Rydberg blockade on a 26-site patch of the square lattice, at detuning Δ = 6

26 atoms sit on a square grid of spacing 1 (dots are empty):
  .  .  .  1  .  .  .
  .  .  .  2  .  .  .
  3  4  5  6  7  .  .
  .  8  9 10 11 12  .
  . 13 14 15 16 17 18
  . 19 20 21 22 23 24
  .  .  .  . 25  . 26
A radius of 2.1 blockades 97 pairs. No such pair may be doubly excited. In units of half the Rabi frequency, H = −Σ σˣᵢ − Δk on the allowed configurations, where k counts excited atoms and Δ = 6. Bound the lowest energy E₀.

Bounds, including those on Hψ/ψ, ⟨k⟩ and the cliques' levels, are rounded outwards (lower ones down, upper ones up). Widths come from the printed bounds.

Keeping the blockade only inside the cliques {1}, {2,5,6,7,10}, {3,4,8}, {9,13,14,15,20}, {11,12,17}, {16,21,22,23,25}, {18,24,26}, {19} enlarges the space, which can only lower the energy. Each clique is then a superatom whose drive grows as √size, with lowest level −(6 + √(36 + 4×5))/2 > −6.742, −(6 + √(36 + 4×3))/2 > −6.465 and −(6 + √(36 + 4×1))/2 > −6.163, so E₀ ≥ −3×6.742 − 3×6.465 − 2×6.163 = −51.947.

Off-diagonal elements are ≤ 0, so E₀ ≥ min Hψ/ψ for any ψ > 0 (Barta). The N(k) configurations with k excitations leave at most F(k) atoms free to be excited. Take ψ = 1.7ᵏ. Then Hψ/ψ (last column) is lowest for an excited set that leaves the most free:
k | N | such a set | its free atoms | F | −k/1.7 − 6k − 1.7F ≥
0 | 1 | {} | {1…26} | 26 | −44.2
1 | 26 | {1} | {3,4,5,7…26} | 23 | −45.69
2 | 228 | {1,3} | {7,9…26} | 19 | −45.48
3 | 857 | {1,3,7} | {9,13,14,15,17…26} | 14 | −43.57
4 | 1461 | {1,3,9,19} | {7,12,16,17,18,22…26} | 10 | −43.36
5 | 1095 | {1,3,7,9,19} | {17,18,22…26} | 7 | −44.85
6 | 305 | {1,3,7,9,19,25} | {17,18,24} | 3 | −44.63
7 | 21 | {1,3,7,9,17,19,25} | {} | 0 | −46.12
So this ψ gives E₀ ≥ −46.12. From above, ψ = 11.7ᵏ weights the rows by N×136.89ᵏ, mostly k = 6 (9.6%) and k = 7 (90.2%). The unrounded weights give ⟨k⟩ ≥ 6.899, so E₀ ≤ −(6 + 2/11.7)⟨k⟩ ≤ −42.57.

Now let ψ be any function of k. Barta gives E₀ ≥ −45.42 if every ratio r(k) = ψ(k+1)/ψ(k) has F(k)r(k) ≤ 45.42 − 6k − k/r(k−1). Rounding each down:
  r(0) = 45.42/26 → 1.746
  r(1) = (45.42 − 6 − 1/1.746)/23 → 1.689
  r(2) = (45.42 − 12 − 2/1.689)/19 → 1.696
  r(3) = (45.42 − 18 − 3/1.696)/14 → 1.832
  r(4) = (45.42 − 24 − 4/1.832)/10 → 1.923
  r(5) = (45.42 − 30 − 5/1.923)/7 → 1.831
  r(6) = (45.42 − 36 − 6/1.831)/3 → 2.047
and finally 45.42 − 42 − 7/2.047 ≈ 0.00036 ≥ 0. This is a tridiagonal eigenproblem with squared off-diagonals (k+1)F(k) = 26, 46, 57, 56, 50, 42, 21. Rayleigh's upper bound replaces F(k) by its mean (k+1)N(k+1)/N(k), giving 26, 2²×228/26 ≈ 35.1, 3²×857/228 ≈ 33.8, 4²×1461/857 ≈ 27.3, 5²×1095/1461 ≈ 18.7, 6²×305/1095 ≈ 10.0, 7²×21/305 ≈ 3.37.

Barta's and Rayleigh's bounds, each optimized separately, with parameters counted after symmetry and widths relative to the 1.6574 that driving provably gains below −42:
  ψ(k), from the two tridiagonal eigenvalues (7 parameters): [−45.4188, −42.5899], 171%
  a factor per excited atom (26 parameters, 0.4 s): [−44.8615, −43.5865], 77%
  × a function of k (32 parameters, 0.2 s): [−44.5333, −43.5866], 57%
  × a factor per free atom (56 parameters, 2 s): [−43.7586, −43.6463], 6.8%
  eigenvector (all 3994 configurations): [−43.6575, −43.6574]

Eigenvectors also give E₀ ≥ −41.9744 at Δ = 5.75 and −45.3455 at 6.25. By concavity in Δ, the ground state's ⟨k⟩ lies between 4(43.6574 − 41.9744) = 6.732 and 4(45.3455 − 43.6574) = 6.7524. So a measurement finds one of the 21 maximum independent sets with probability ≥ ⟨k⟩ − 6 ≥ 0.732 (numerically 0.77).